Order of two Bloch levels at k = (1/2, 1/2, 1/2) in a body-centred tetragonal lattice with space group I4̄m2

A particle in the infinite continuum has H = −∇² + V, with

V = −0.1 C₁ + 0.1 C₂ − 0.1 C₃
C₁ = cos 2z
C₂ = cos x cos z + cos y cos z
C₃ = cos x sin z − cos y sin z

The coordinates are the phases bᵢ·r of the conventional cell's reciprocal basis, so ∇² = ∂x² + ∂y² + 0.25∂z², with energies in units of ħ²b₁²/2m. Reciprocal vectors G = (h, j, l) have integer entries with h + j + l even, and |G|² = h² + j² + 0.25l².

At Bloch vectors ±k, with k = (1/2, 1/2, 1/2), sector A is even under (x, y, z) → (−y, x, −z), and odd under (−x, y, z). Sector B is even under (−y, −x, −z), and odd under (−x, y, z). Bound their lowest levels, E_A and E_B, and Δ = E_B − E_A.

Bounds are rounded outwards (lower ones down, upper ones up). Percentages, and bounds on Δ for this V, come from the printed numbers.

Term by term V ≥ −(0.1×1 + 0.1×2 + 0.1×2) = −0.5, and subdividing the cell proves V ≥ v = −0.301.

Sector A has symmetrized waves of kinetic energy 0.5625, 1.0625, 2.0625, …, of which eleven are needed.

function | kinetic energy t | mean square
f₁ = sin(x/2) sin(y/2) sin(z/2) | 0.5625 | 1/8
f₂ = sin(x/2) sin(y/2) sin(3z/2) | 1.0625 | 1/8
f₃ = sin(x/2) sin(y/2) sin(5z/2) | 2.0625 | 1/8
f₄ = sin(3x/2) sin(y/2) cos(z/2) − sin(x/2) sin(3y/2) cos(z/2) | 2.5625 | 1/4
f₅ = sin(3x/2) sin(y/2) sin(z/2) + sin(x/2) sin(3y/2) sin(z/2) | 2.5625 | 1/4
f₆ = sin(3x/2) sin(y/2) cos(3z/2) − sin(x/2) sin(3y/2) cos(3z/2) | 3.0625 | 1/4
f₇ = sin(3x/2) sin(y/2) sin(3z/2) + sin(x/2) sin(3y/2) sin(3z/2) | 3.0625 | 1/4
f₈ = sin(x/2) sin(y/2) sin(7z/2) | 3.5625 | 1/8
f₉ = sin(3x/2) sin(y/2) cos(7z/2) − sin(x/2) sin(3y/2) cos(7z/2) | 5.5625 | 1/4
f₁₀ = sin(3x/2) sin(y/2) sin(7z/2) + sin(x/2) sin(3y/2) sin(7z/2) | 5.5625 | 1/4
f₁₁ = sin(x/2) sin(y/2) sin(9z/2) | 5.5625 | 1/8

C₁f₁ = −(1/2) f₂ + (1/2) f₃
C₂f₁ = (1/2) f₁ − (1/2) f₂ − (1/4) f₅ + (1/4) f₇
C₃f₁ = (1/4) f₄ − (1/4) f₆
Vf₁ = 0.05 f₁ − 0.05 f₃ − 0.025 f₄ − 0.025 f₅ + 0.025 f₆ + 0.025 f₇
C₁f₃ = (1/2) f₁ + (1/2) f₁₁
C₂f₃ = −(1/2) f₂ + (1/4) f₇ − (1/2) f₈ + (1/4) f₁₀
C₃f₃ = (1/4) f₆ − (1/4) f₉
Vf₃ = −0.05 f₁ − 0.05 f₂ − 0.025 f₆ + 0.025 f₇ − 0.05 f₈ + 0.025 f₉ + 0.025 f₁₀ − 0.05 f₁₁

So f₁ has energy θ = 0.5625 + 0.05 = 0.6125, and squared couplings (after normalization) w₃ = 0.05² = 0.0025, w₄ = 0.025²×2 = 0.00125, w₅ = 0.025²×2 = 0.00125, w₆ = 0.025²×2 = 0.00125 and w₇ = 0.025²×2 = 0.00125. Orthogonal to f₁ and f₃, H ≥ t + v ≥ 1.0625 − 0.301 = 0.7615. So E = 0.608 is a lower bound if the Schur complement of H − E on f₁ and f₃ is nonnegative. Each other function lowers that by at most the product of its couplings over t + v − E, which leaves 1/8 × [[a, b], [b, c]], with
a = 0.0045 − 0.0025/1.6535 − 0.0025/2.1535 ≥ 0.00182
c = 1.4545 − 0.0025/0.1535 − 0.0025/2.1535 − 0.0025/2.6535 − 0.005/4.6535 ≥ 1.43503
b = −0.05
As a > 0 and ac ≥ b², E_A ≥ 0.608. From above, f₁ + u f₃ has energy (0.6125 − 0.1 u + 2.0625 u²)/(1 + u²), and u = 0.034 gives E_A ≤ 0.6108.

Sector B starts at t = 0.5625, 1.0625, 2.0625, …, of which ten are needed.

function | t | mean square
g₁ = sin(x/2) sin(y/2) cos(z/2) | 0.5625 | 1/8
g₂ = sin(x/2) sin(y/2) cos(3z/2) | 1.0625 | 1/8
g₃ = sin(x/2) sin(y/2) cos(5z/2) | 2.0625 | 1/8
g₄ = sin(3x/2) sin(y/2) cos(z/2) + sin(x/2) sin(3y/2) cos(z/2) | 2.5625 | 1/4
g₅ = sin(3x/2) sin(y/2) sin(z/2) − sin(x/2) sin(3y/2) sin(z/2) | 2.5625 | 1/4
g₆ = sin(3x/2) sin(y/2) cos(3z/2) + sin(x/2) sin(3y/2) cos(3z/2) | 3.0625 | 1/4
g₇ = sin(3x/2) sin(y/2) sin(3z/2) − sin(x/2) sin(3y/2) sin(3z/2) | 3.0625 | 1/4
g₈ = sin(x/2) sin(y/2) cos(7z/2) | 3.5625 | 1/8
g₉ = sin(3x/2) sin(y/2) cos(5z/2) + sin(x/2) sin(3y/2) cos(5z/2) | 4.0625 | 1/4
g₁₀ = sin(3x/2) sin(y/2) sin(5z/2) − sin(x/2) sin(3y/2) sin(5z/2) | 4.0625 | 1/4

C₁g₁ = (1/2) g₂ + (1/2) g₃
C₂g₁ = −(1/2) g₁ − (1/2) g₂ + (1/4) g₄ + (1/4) g₆
C₃g₁ = (1/4) g₅ + (1/4) g₇
Vg₁ = −0.05 g₁ − 0.1 g₂ − 0.05 g₃ + 0.025 g₄ − 0.025 g₅ + 0.025 g₆ − 0.025 g₇
C₁g₂ = (1/2) g₁ + (1/2) g₈
C₂g₂ = −(1/2) g₁ − (1/2) g₃ + (1/4) g₄ + (1/4) g₉
C₃g₂ = −(1/4) g₅ + (1/4) g₁₀
Vg₂ = −0.1 g₁ − 0.05 g₃ + 0.025 g₄ + 0.025 g₅ − 0.05 g₈ + 0.025 g₉ − 0.025 g₁₀

Here θ = 0.5625 − 0.05 = 0.5125, and w₂ = 0.1² = 0.01, w₃ = 0.05² = 0.0025, w₄ = 0.025²×2 = 0.00125, w₅ = 0.025²×2 = 0.00125, w₆ = 0.025²×2 = 0.00125 and w₇ = 0.025²×2 = 0.00125. Keeping g₁ and g₂, with E = 0.4897 below 2.0625 − 0.301:
a = 0.0228 − 0.0025/1.2718 − 0.0025/1.7718 − 0.0025/2.2718 ≥ 0.01832
c = 0.5728 − 0.0025/1.2718 − 0.0025/1.7718 − 0.0025/2.7718 − 0.0025/3.2718 ≥ 0.56775
|b| = |−0.1 − 0.0025/1.2718| ≤ 0.10197
As a > 0 and ac ≥ b², E_B ≥ 0.4897. From above, g₁ + u g₂ has energy (0.5125 − 0.2 u + 1.0625 u²)/(1 + u²), and u = 0.18 gives E_B ≤ 0.4949.

So far −0.1211 ≤ Δ ≤ −0.1131, which already puts B lower. Now let P project on a sector's n functions of least kinetic energy, listed above or not. Ritz's upper bound ignores the rest. Schur's lower bound keeps the couplings to them, but lowers V to −0.301 among them. Aronszajn's lowers W = V + 0.301 ≥ 0 to WP(PWP)⁻¹PW, and also bounds the second level, which Temple's inequality needs.

sector | n | Ritz (upper) | Schur | Aronszajn | Temple | (upper − best lower)/splitting | time
A | 1 | 0.6125 | 0.6076 | 0.6077 | 0.5621 | 4.1% | 5 ms
A | 3 | 0.6108 | 0.6080 | 0.6081 | 0.5995 | 2.3% | 5 ms
A | 7 | 0.6084830 | 0.6084778 | 0.6084779 | 0.6084353 | 0.0043% | 4 ms
A | 16 | 0.60847885 | 0.60847817 | 0.60847817 | 0.60846998 | 0.00058% | 5 ms
B | 1 | 0.513 | 0.473 | 0.478 | 0.457 | 30% | 9 ms
B | 3 | 0.4928 | 0.4901 | 0.4902 | 0.4839 | 2.2% | 8 ms
B | 7 | 0.490572 | 0.490493 | 0.490495 | 0.490162 | 0.065% | 8 ms
B | 16 | 0.49050115 | 0.49050051 | 0.49050052 | 0.49049464 | 0.00053% | 9 ms

Hence −0.11797833 ≤ Δ ≤ −0.11797702, and B is lower. Among all the levels at this k (uncertified), E_A is band 4 and E_B is band 1.

First-order perturbation theory gives Δ = −0.1. Second order gives 0.6125 − 0.0025/1.5 − 0.0025/2 − 0.0025/2.5 ≈ 0.6085833 for A, which is provably too high, by about 0.089% of |Δ|. For B it gives 0.5125 − 0.01/0.5 − 0.0025/1.5 − 0.0025/2 − 0.0025/2.5 ≈ 0.4885833, which is provably too low, by about 1.6% of |Δ|.

With λV in place of V, the two unrounded second-order sums predict Δ ≈ −0.1 λ − 0.02 λ².

λ | predicted | certified Δ
−1 | 0.0800 | [0.0792, 0.0793]
0.25 | −0.0263 | [−0.0263, −0.0262]
0.5 | −0.0550 | [−0.0548, −0.0547]
1 | −0.120 | [−0.118, −0.117]
2 | −0.280 | [−0.263, −0.262]
4 | −0.720 | [−0.583, −0.582]